Spectral gap of a quantum graph with 14 vertices and 20 wires

The wires are AB, AC, AD, AI, BD, BE, CI, CL, DF, DG, EG, EJ, FH, FM, GI, GJ, HI, HK, JK, KN of length 1. The Hamiltonian is −d²/dx², with ψ continuous and outgoing slopes that add up to zero at each vertex, so λ₁ = 0. Bound the gap λ₂. Which wire's length matters most?

Bounds are rounded outwards (lower ones down, upper ones up). Percentages and ratios come from the printed bounds.

Cutting CL, FM or KN disconnects the graph, so rearrangement compares it only with an interval of the same length 20 (Nicaise): λ₂ ≥ π²/400 ≥ 0.0246.

From above, take ψ linear on each wire, with A = −5, B = −2, C = −9, D = −1, E = 1, F = 2, G = 1, H = 4, I = −3, J = 5, K = 9, L = −11, M = 3, N = 12.

wire | ℓ | ∫ψ′² | ∫ψ | ∫ψ²
AB | 1 | 9 | −7/2 | 13
AC | 1 | 16 | −7 | 151/3
AD | 1 | 16 | −3 | 31/3
AI | 1 | 4 | −4 | 49/3
BD | 1 | 1 | −3/2 | 7/3
BE | 1 | 9 | −1/2 | 1
CI | 1 | 36 | −6 | 39
CL | 1 | 4 | −10 | 301/3
DF | 1 | 9 | 1/2 | 1
DG | 1 | 4 | 0 | 1/3
EG | 1 | 0 | 1 | 1
EJ | 1 | 16 | 3 | 31/3
FH | 1 | 4 | 3 | 28/3
FM | 1 | 1 | 5/2 | 19/3
GI | 1 | 16 | −1 | 7/3
GJ | 1 | 16 | 3 | 31/3
HI | 1 | 49 | 1/2 | 13/3
HK | 1 | 25 | 13/2 | 133/3
JK | 1 | 16 | 7 | 151/3
KN | 1 | 9 | 21/2 | 111
all | 20 | 260 | 1 | 1451/3

With its mean removed, λ₂ ≤ 260/(1451/3 − 1²/20) = 15600/29017 ≤ 0.5377.

On all such functions, ∫ψ′² − 0.51∫ψ² has the diagonal (3.32, 2.49, 2.49, 3.32, 2.49, 2.49, 3.32, 2.49, 3.32, 2.49, 2.49, 0.83, 0.83, 0.83) and the off-diagonals −1.085 for ℓ = 1. Of its pivots 3.32, 2.14, 2.08, 1.83, 1.59, 1.71, 0.453, 0.724, −71.4, 2.38, 1.95, 0.290, 0.250, 0.060, one is negative, so these functions' gap exceeds 0.51. The rest of a general ψ vanishes at the vertices, adds its energy without a cross term, and costs at least π². By Cauchy–Schwarz, 1/λ₂ ≤ 1/0.51 + 1/π², so λ₂ ≥ 0.4849. Dividing the wires into equal elements, the same two arguments give:

length | nodes | lower | upper | width/upper | time
1 | 14 | 0.502 | 0.530 | 5.3% | 2 ms
1/2 | 34 | 0.5068 | 0.5134 | 1.3% | 2 ms
1/4 | 74 | 0.5077 | 0.5094 | 0.33% | 7 ms
1/8 | 154 | 0.50792 | 0.50834 | 0.083% | 20 ms

On a wire of length ℓ, a solution of energy k² is fixed by its end values, which allows an exact count. The number of levels below k² is Σ⌊kℓ/π⌋ plus the number of negative Gaussian pivots of the vertex matrix with diagonal Σ cot kℓ and off-diagonals −1/sin kℓ.

Here every kℓ is below π, so only the pivots count.

k | pivots, A to N | count
0.71273 | 4.63, 2.97, 2.88, 2.47, 2.15, 2.30, 0.169, −4.81, 93.1, 3.19, 2.65, 0.369, 0.315, 6.3×10⁻⁵ | 1
0.71274 | 4.63, 2.97, 2.88, 2.47, 2.15, 2.30, 0.169, −4.83, 93.0, 3.19, 2.65, 0.369, 0.315, −1.1×10⁻⁵ | 2

The count alone gives 0.507984 ≤ λ₂ ≤ 0.507999, and its lower bound is 21 times the first one.

Shortening a wire cannot lower λ₂. Here each in turn loses a length of 1/2.

wire | trial ψ at its vertices | new λ₂ ≥ | new λ₂ ≤ | change of midpoint
HI | 4, −3 | 0.55809 | 0.55810 | +9.9%
CI | −9, −3 | 0.55719 | 0.55720 | +9.7%
HK | 4, 9 | 0.55364 | 0.55365 | +9.0%
AC | −5, −9 | 0.54335 | 0.54336 | +7.0%
AD | −5, −1 | 0.52993 | 0.52994 | +4.3%
EJ | 1, 5 | 0.52684 | 0.52685 | +3.7%
GI | 1, −3 | 0.52319 | 0.52320 | +3.0%
GJ | 1, 5 | 0.53294 | 0.53295 | +4.9%
JK | 5, 9 | 0.54854 | 0.54855 | +8.0%
AB | −5, −2 | 0.52508 | 0.52509 | +3.4%
BE | −2, 1 | 0.52248 | 0.52249 | +2.9%
DF | −1, 2 | 0.51917 | 0.51918 | +2.2%
KN | 9, 12 | 0.55833 | 0.55834 | +9.9%
AI | −5, −3 | 0.52169 | 0.52170 | +2.7%
CL | −9, −11 | 0.55386 | 0.55387 | +9.0%
DG | −1, 1 | 0.51229 | 0.51230 | +0.85%
FH | 2, 4 | 0.51432 | 0.51433 | +1.2%
BD | −2, −1 | 0.51024 | 0.51025 | +0.44%
FM | 2, 3 | 0.51051 | 0.51052 | +0.50%
EG | 1, 1 | 0.50924 | 0.50925 | +0.25%

Among these, the largest rise is 9.9%, for KN.